Lowest level of a quantum-well structure with 350 meV barriers

In this cross-section the outer rectangles reach to infinity. The inner columns are 8 and 6 nm wide, and the inner rows, from the top, 4 and 6 nm high.

  1   [2]   3    4
  5   [6]  [7]  [8]
  9  [10] [11]  12
 13  [14]  15   16

Brackets mark the well material, with V = 0 and effective mass m = 0.067. Elsewhere V = 350 meV and m = 0.1. Bound the lowest level E of −∇·c∇ + V in the plane, where c = (38.1/m) meV·nm², and its binding energy below the continuum of the quantum wells. Then bound the probabilities of some well-occupied rectangles.

Bounds, including those on the binding energy and probabilities, are rounded outwards (lower ones down, upper ones up). Gaps, binding energies and the probabilities' ranges come from the printed bounds.

In meV and nm, c = 568.7 in the well and 381.0 outside. Motion along any one column or row costs at least that line's one-dimensional lowest level ε.

line | well widths | ε ≥
column 1, 5, 9, 13 | no well | 350
column 2, 6, 10, 14 | unbounded | 0
column 3, 7, 11, 15 | 10 nm | 32.6
column 4, 8, 12, 16 | 4 nm | 110
row 1, 2, 3, 4 | 8 nm | 45.3
row 5, 6, 7, 8 | unbounded | 0
row 9, 10, 11, 12 | 14 nm | 19.1
row 13, 14, 15, 16 | 8 nm | 45.3

The outermost lines put the continuum's edge between 45.391 and 45.392. With ε as the potential along the other axis, and the smaller c throughout, the adiabatic bound is E ≥ 22.8 by columns and 23.5 by rows. Hard walls around a 14×10 nm rectangle give E ≤ 568.7×37π²/2450 ≤ 84.8, too high to show binding.

Hersch's method gives each shared border its own number p, and adds p∫ψ² over that border to the energy on one side and −p∫ψ² on the other, which changes nothing in total. Each rectangle then separates into intervals with these Robin coefficients at their ends (c∂ψ/∂n + pψ = 0), and E is at least the lowest rectangle's level. The table gives each interval's two coefficients and its ground state, with rounded constants and coordinates measured within the rectangle, and adds up the exact levels, each rounded down.

rectangle | x ends: ground state | y ends: ground state | level ≥
1 | (open, −345): exp(0.906x) | (−30, open): exp(−0.0787y) | 350 − 312.5 − 2.4 = 35.1
2 | (345, 245): sin(0.270x + 0.42) | (−60, open): exp(−0.106y) | 41.5 − 6.4 = 35.1
3 | (−245, 5): cosh(0.644(6−x) + 0.020) | (−245, open): exp(−0.643y) | 350 − 157.9 − 157.6 = 34.5
4 | (−5, open): exp(−0.0131x) | (−345, open): exp(−0.906y) | 350 − 0.1 − 312.5 = 37.4
5 | (open, −345): exp(0.906x) | (−10, 30): cos(0.102y + 0.25) | 350 − 312.5 + 3.9 = 41.4
6 | (345, 50): sin(0.206x + 0.33) | (−10, 60): cos(0.134y + 0.13) | 24.1 + 10.2 = 34.3
7 | (−50, 170): sin(0.0789(6−x) + 0.26) | (−15, 245): sin(0.239(4−y) + 0.51) | 3.5 + 32.4 = 35.9
8 | (−170, open): exp(−0.299x) | (135, 345): sin(0.388(4−y) + 0.57) | −50.9 + 85.5 = 34.6
9 | (open, −350): exp(0.919x) | (30, 10): cos(0.127y − 0.56) | 350 − 321.6 + 6.1 = 34.5
10 | (350, 45): sin(0.203x + 0.32) | (65, 10): cos(0.137y − 0.69) | 23.4 + 10.6 = 34.0
11 | (−45, 320): sin(0.134(6−x) + 0.23) | (235, 15): sin(0.206y + 0.46) | 10.1 + 24.1 = 34.2
12 | (−320, open): exp(−0.840x) | (315, −135): sinh(0.350y + 0.45) | 350 − 268.8 − 46.7 = 34.5
13 | (open, −345): exp(0.906x) | (open, −30): exp(0.0787y) | 350 − 312.5 − 2.4 = 35.1
14 | (345, 255): sin(0.272x + 0.42) | (open, −65): exp(0.114y) | 42.0 − 7.5 = 34.5
15 | (−255, 145): cosh(0.669(6−x) + 0.65) | (open, −235): exp(0.617y) | 350 − 170.8 − 145.0 = 34.2
16 | (−145, open): exp(−0.381x) | (open, −315): exp(0.827y) | 350 − 55.2 − 260.5 = 34.3

Hence E ≥ 34.0, set by rectangle 10. Subdividing tightens this. Each row below uses the optimal p on its grid for the lower bound, and Rayleigh–Ritz with piecewise biquadratic functions for the upper one. Those end in exponential tails.

parts per inner side | per open side | numbers p | lower | upper | gap/binding | time
1 | 1 | 24 | 34.59 | 39.32 | 52% | 10 ms
2 | 2 | 112 | 35.74 | 36.51 | 8.4% | 20 ms
4 | 4 | 480 | 36.08 | 36.27 | 2.1% | 60 ms
8 | 8 | 1984 | 36.199 | 36.245 | 0.50% | 0.4 s
16 | 17 | 8580 | 36.231 | 36.243 | 0.13% | 2.9 s

It binds by 9.148 to 9.161 meV (the table divides by the first), where the adiabatic bound allows 21.9 and the certificate 11.4.

Add a potential ±v where the ground state has probability P. As a trial state it gives E(±v) ≤ E ± vP, so with E ≤ 36.243, Hersch's lower bounds on E(+v) and E(−v) confine P.

place | v | E(+v) ≥ | E(−v) ≥ | proved range of P | best trial state
10 | 2 | 36.816 | 35.563 | 28.6% to 34.0% | 31.4%
6 | 5 | 37.131 | 35.193 | 17.7% to 21.0% | 19.4%
2 | 2 | 36.448 | 35.915 | 10.2% to 16.4% | 13.3%
14 | 2 | 36.445 | 35.918 | 10.1% to 16.3% | 13.1%
the barrier | 5 | 36.320 | 36.076 | 1.5% to 3.4% | 2.5%